Freezing one spin at a time: a lower bound for a nine-site piece of the triangular lattice in the Hubbard model

The sites, with one orbital each, lie on a triangular grid:

 1   2
   3   4   5   6
         7   8
           9

The 14 nearest-neighbour bonds are 1–2–3–4–5–6, 7–8–9, 1–3, 2–4, 4–7, 5–7, 5–8, 6–8 and 7–9. The Hamiltonian is H = −t Σ hᵢⱼ + U Σ nᵢ↑nᵢ↓, where hᵢⱼ = Σσ (c†ᵢσ cⱼσ + h.c.) hops along a bond. Here t = 1 and U = 4, so energies are in units of t.

We bound E₀, the lowest energy of this finite lattice model with 10 electrons, from below using only 9×9 matrices.

Bounds are rounded outwards (lower ones down, upper ones up, after a tiny safety margin that can shift even round values), unless marked “about”. Gaps and percentages come from the printed numbers.

The one-electron levels are −3.382, −2.389, −0.618, −0.442, 0.783, 1, 1.430, 1.618 and 2, so 10 free electrons close a shell below a gap of 0.217. Minimizing the one-body part and the interaction separately gives about −8.10. From above, the best determinant found, which breaks spin symmetry with |n↑ − n↓| up to 0.81, gives −2.199 and a Lanczos vector of spin 0 over 15,876 determinants gives E₀ ≤ −3.231, a correlation energy of 1.032.

Every multiplet has a state with five electrons of each spin. Write H = H↑ + H↓, where H↑ has the up spins' one-body terms and half of the interaction. The down electrons don't move in H↑ (a Falicov–Kimball model), so its minimum is found by freezing them on five sites, raising those by 2, and filling the lowest five levels. H↓ has the same minimum. There are 126 patterns, in 55 symmetry classes, and all were bounded in interval arithmetic in <0.01 s. These are the lowest eight and the highest two. A bond is cut if just one of its ends holds a frozen electron.

frozen on | equivalent patterns | bonds cut | moving electrons there | energy ≥
{2, 4, 5, 7, 8} | 2 | 7 | 1.49 | −2.3264
{2, 3, 5, 7, 8} | 1 | 10 | 1.58 | −2.3233
{2, 3, 4, 5, 8} | 2 | 8 | 1.56 | −2.2960
{1, 4, 5, 7, 8} | 1 | 8 | 1.46 | −2.2398
{2, 3, 5, 6, 8} | 2 | 8 | 1.59 | −2.1933
{2, 5, 6, 7, 8} | 4 | 7 | 1.49 | −2.1861
{1, 2, 3, 5, 8} | 2 | 8 | 1.54 | −2.1465
{1, 2, 3, 5, 7} | 1 | 8 | 1.48 | −2.1361
{1, 2, 6, 8, 9} | 2 | 7 | not unique | −1.2852
{1, 2, 5, 6, 9} | 4 | 9 | not unique | −1.2746

With {2, 4, 5, 7, 8} frozen, the filled levels are −2.067, −1.628, −0.303, 0.468 and 1.203, and the next is 2.264. Before rounding, the filled levels add up to the table's first energy, so E₀ ≥ 2×(−2.3264) = −4.6528. That closes 71% of the distance from −8.10 to the upper bound and leaves 138% of the correlation energy.

Nothing yet makes the frozen and the moving electrons share one density, as the two spins do at Sᶻ = 0 in any multiplet. Adding Σ wᵢ(nᵢ↑ − nᵢ↓) to H↑ and subtracting it from H↓ leaves H unchanged, and keeps the halves mirror images. A moving electron now pays wᵢ and a frozen one −wᵢ. The table gives mean densities per spin and site for the pattern above, each rounded on its own, and tuned values of w, with w₁ = 0.

equivalent sites | frozen | moving | trial state | w
1 | 0 | 0.94 | 0.51 | 0
2, 3 | 1/2 | 0.50 | 0.57 | −0.11
4 | 1 | 0.39 | 0.57 | −0.13
5, 7 | 1 | 0.36 | 0.57 | −0.18
6, 9 | 0 | 0.86 | 0.56 | −0.04
8 | 1 | 0.22 | 0.52 | −0.18

lowest patterns now | bonds cut | filled levels' sum ≥ | Σw over the pattern | energy ≥
{2, 3, 4, 6, 9} | 8 | −2.4996 | −0.43 | −2.0696
{2, 3, 5, 6, 8} | 8 | −2.6798 | −0.62 | −2.0598
{1, 4, 5, 7, 8} | 8 | −2.7263 | −0.67 | −2.0563
{1, 5, 6, 7, 8} | 6 | −2.6348 | −0.58 | −2.0548
{1, 2, 3, 5, 8} | 8 | −2.6305 | −0.58 | −2.0505
{1, 2, 3, 5, 7} | 8 | −2.6209 | −0.58 | −2.0409

So E₀ ≥ 2×(−2.0696) = −4.1392, and the gap shrinks by 36%, to 88% of the correlation energy. For other U and electron numbers N the same steps give:

U | N | a lowest pattern at w = 0 | bonds cut | E₀ ≥ | with tuned w | E₀ ≤ (determinant)
−4 | 10 | {1, 4, 5, 6, 9} | 10 | −27.035 | −26.556 | −25.072
0.5 | 10 | {2, 3, 5, 7, 8} | 10 | −11.001 | −10.708 | −10.616
2 | 10 | {2, 3, 5, 7, 8} | 10 | −8.041 | −7.521 | −6.729
8 | 10 | {2, 4, 5, 7, 8} | 7 | 0.645 | 1.163 | 3.567
16 | 10 | {4, 5, 6, 7, 8} | 4 | 9.485 | 9.879 | 12.263
4 | 4 | {6, 9} | 4 | −10.959 | −10.226 | −9.628
4 | 6 | {1, 6, 7} | 8 | −10.710 | −10.621 | −9.435
4 | 8 | {2, 3, 5, 7} | 10 | −9.336 | −8.613 | −6.737
4 | 12 | {4, 5, 6, 7, 8, 9} | 2 | 2.582 | 3.574 | 4.947
4 | 14 | {1, 2, 4, 5, 6, 7, 8} | 5 | 13.045 | 13.421 | 13.873
4 | 16 | {1, 2, 3, 4, 5, 6, 7, 8} | 2 | 23.999 | 24.282 | 24.382